Counting the levels of a sum of two powers

In the continuum in three dimensions, H = −∇² + V(r) (ħ = 1, mass ½), with V(r) = r² − 1/r^(3/2). For E = 20, 15 and 10, limit the number N(ℓ) of levels below E with angular momentum ℓ, and the total Σ(2ℓ + 1)N(ℓ).

Limits and their constants are rounded outwards to the digits shown (lower ones down, upper ones up), before being turned into whole counts. The tables' limits and the percentages come from the printed numbers.

In t = ln r, N(ℓ) counts the levels of −d²/dt² − q below −λ², where λ = ℓ + ½ and q = r²(E − V). At E = 20, q = √r + 20r² − r⁴, which peaks at r ≈ 3.2 and vanishes at 4.48. As q ≤ 101.78 ≤ 10.5², only ℓ ≤ 9 can count (Hardy). Each nodal interval needs its own share of ∫q₊^p dt, where q₊ = max(q, 0) (Bargmann for p = 1, otherwise Glaser–Martin–Grosse–Thirring):
∫q₊ dt ≈ 104.23, times 1/2, gives N ≤ 52.12/λ
∫q₊² dt ≈ 6971.9, times 3/16, gives N ≤ 1308/λ³
∫q₊⁴ dt ≈ 4.9408×10⁷, times 945/8192, gives N ≤ 5700000/λ⁷
∫√q₊ dt ≈ 18.197, times 2/π, gives N ≤ 11.59, as V is monotonic (Calogero–Cohn)
Solvable wells in t, with y ∝ r^b, give both limits. Morse's c + A(2y − y²) has ⌈(√A − √(λ² − c))/|b| − ½⌉ levels. A negative count means none. Interval arithmetic proves:
(a) Aimed at ℓ = 6, y = (r/3.2)² allows q ≥ −9.27 + 110(2y − y²), so N ≥ ⌈4.744 − √(λ² + 9.27)/2⌉.
(b) Aimed at ℓ = 0, y = (r/3)² allows q ≥ 94(2y − y²), so N ≥ ⌈4.347 − λ/2⌉.
(c) Aimed at ℓ = 6, y = (r/3.2)² allows q ≤ 2.72 + 100(2y − y²), so N ≤ ⌈4.500 − √(λ² − 2.72)/2⌉ for λ² > 2.72.
(d) Aimed at ℓ = 0, y = (r/3)^(3/2) allows q ≤ 0.07 + 110(2y − y²), so N ≤ ⌈6.493 − 2√(λ² − 0.07)/3⌉.
The table has the three integral limits that depend on λ, which are to be rounded down, and the lettered ones, which are to be rounded up. Then come the range that all the limits prove, Calogero and Cohn's included, and the true N from a validated node count.
ℓ | p=1 | p=2 | p=4 | (a) | (b) | (c) | (d) | proved | N
0 | 104.3 | 10500 | 730000000 | 3.20 | 4.09 | none | 6.22 | 5–7 | 5
1 | 34.8 | 388 | 334000 | 3.04 | 3.59 | none | 5.51 | 4–6 | 4
2 | 20.9 | 83.8 | 9340 | 2.77 | 3.09 | 3.57 | 4.84 | 4 | 4
3 | 14.9 | 30.6 | 886 | 2.42 | 2.59 | 2.96 | 4.17 | 3 | 3
4 | 11.6 | 14.4 | 153 | 2.02 | 2.09 | 2.41 | 3.50 | 3 | 3
5 | 9.48 | 7.87 | 37.5 | 1.60 | 1.59 | 1.88 | 2.84 | 2 | 2
6 | 8.02 | 4.77 | 11.7 | 1.15 | 1.09 | 1.36 | 2.17 | 2 | 2
7 | 6.95 | 3.11 | 4.28 | 0.69 | 0.59 | 0.85 | 1.50 | 1 | 1
8 | 6.14 | 2.13 | 1.78 | 0.22 | 0.09 | 0.34 | 0.83 | 1 | 1
9 | 5.49 | 1.53 | 0.82 | −0.25 | −0.41 | −0.17 | 0.17 | 0 | 0
The total, 165, is bracketed by 5 + 12 + 20 + 21 + 27 + 22 + 26 + 15 + 17 = 165 and 7 + 18 + 20 + 21 + 27 + 22 + 26 + 15 + 17 = 173. For ℓ ≤ 9, Bargmann alone allows 993, and all the integrals 466. Numerically, as λ rises from ½, N drops at λ ≈ 1.31, 3.18, 5.14, 7.11 and 9.09. These have Σλ ≈ 25.83 and Σλ³ ≈ 1281, which are 50% and 98% of their Lieb–Thirring limits, 52.12 and 1308.

At E = 15, q = √r + 15r² − r⁴, which peaks at r ≈ 2.7 and vanishes at 3.89. As q ≤ 57.91 ≤ 8.5², only ℓ ≤ 7 can count. The integrals are about 60.190, 2270.7, 5200700 and 14.380, so N ≤ 30.10/λ, 425.8/λ³, 600000/λ⁷ and 9.16.
(a) Aimed at ℓ = 0, y = (r/2.7)² allows q ≥ 56(2y − y²), so N ≥ ⌈3.241 − λ/2⌉.
(b) Aimed at ℓ = 5, y = (r/2.9)² allows q ≤ 3.4 + 58(2y − y²), so N ≤ ⌈3.308 − √(λ² − 3.4)/2⌉ for λ² > 3.4.
(c) Aimed at ℓ = 0, y = (r/2.7)^(3/2) allows q ≤ 0.08 + 58(2y − y²), so N ≤ ⌈4.578 − 2√(λ² − 0.08)/3⌉.
ℓ | p=1 | p=2 | p=4 | (a) | (b) | (c) | proved | N
0 | 60.2 | 3410 | 76800000 | 2.99 | none | 4.31 | 3–5 | 4
1 | 20.1 | 127 | 35200 | 2.49 | none | 3.60 | 3–4 | 3
2 | 12.1 | 27.3 | 984 | 1.99 | 2.47 | 2.93 | 2–3 | 3
3 | 8.60 | 9.94 | 93.3 | 1.49 | 1.83 | 2.26 | 2 | 2
4 | 6.69 | 4.68 | 16.1 | 0.99 | 1.26 | 1.59 | 1–2 | 2
5 | 5.48 | 2.56 | 3.95 | 0.49 | 0.72 | 0.92 | 1 | 1
6 | 4.64 | 1.56 | 1.23 | −0.01 | 0.20 | 0.25 | 0–1 | 1
7 | 4.02 | 1.01 | 0.45 | −0.51 | −0.32 | −0.41 | 0 | 0
The total, 84, is bracketed by 3 + 9 + 10 + 14 + 9 + 11 = 56 and 5 + 12 + 15 + 14 + 18 + 11 + 13 = 88.

At E = 10, q = √r + 10r² − r⁴, which peaks at r ≈ 2.2 and vanishes at 3.19. As q ≤ 26.5 ≤ 5.5², only ℓ ≤ 4 can count. The integrals are about 28.564, 483.07, 230710 and 10.612, so N ≤ 14.29/λ, 90.58/λ³, 26620/λ⁷ and 6.76.
(a) Aimed at ℓ = 0, y = (r/2.2)² allows q ≥ 26(2y − y²), so N ≥ ⌈2.049 − λ/2⌉.
(b) Aimed at ℓ = 3, y = (r/2.3)² allows q ≤ 1.25 + 26(2y − y²), so N ≤ ⌈2.050 − √(λ² − 1.25)/2⌉ for λ² > 1.25.
(c) Aimed at ℓ = 0, y = (r/2.2)^(3/2) allows q ≤ 0.1 + 27(2y − y²), so N ≤ ⌈2.965 − 2√(λ² − 0.1)/3⌉.
ℓ | p=1 | p=2 | p=4 | (a) | (b) | (c) | proved | N
0 | 28.6 | 725 | 3410000 | 1.79 | none | 2.71 | 2–3 | 3
1 | 9.53 | 26.9 | 1560 | 1.29 | 1.55 | 1.99 | 2 | 2
2 | 5.72 | 5.80 | 43.7 | 0.79 | 0.94 | 1.32 | 1 | 1
3 | 4.09 | 2.12 | 4.14 | 0.29 | 0.40 | 0.65 | 1 | 1
4 | 3.18 | 0.995 | 0.72 | −0.21 | −0.12 | −0.02 | 0 | 0
The total, 21, is bracketed by 2 + 6 + 5 + 7 = 20 and 3 + 6 + 5 + 7 = 21.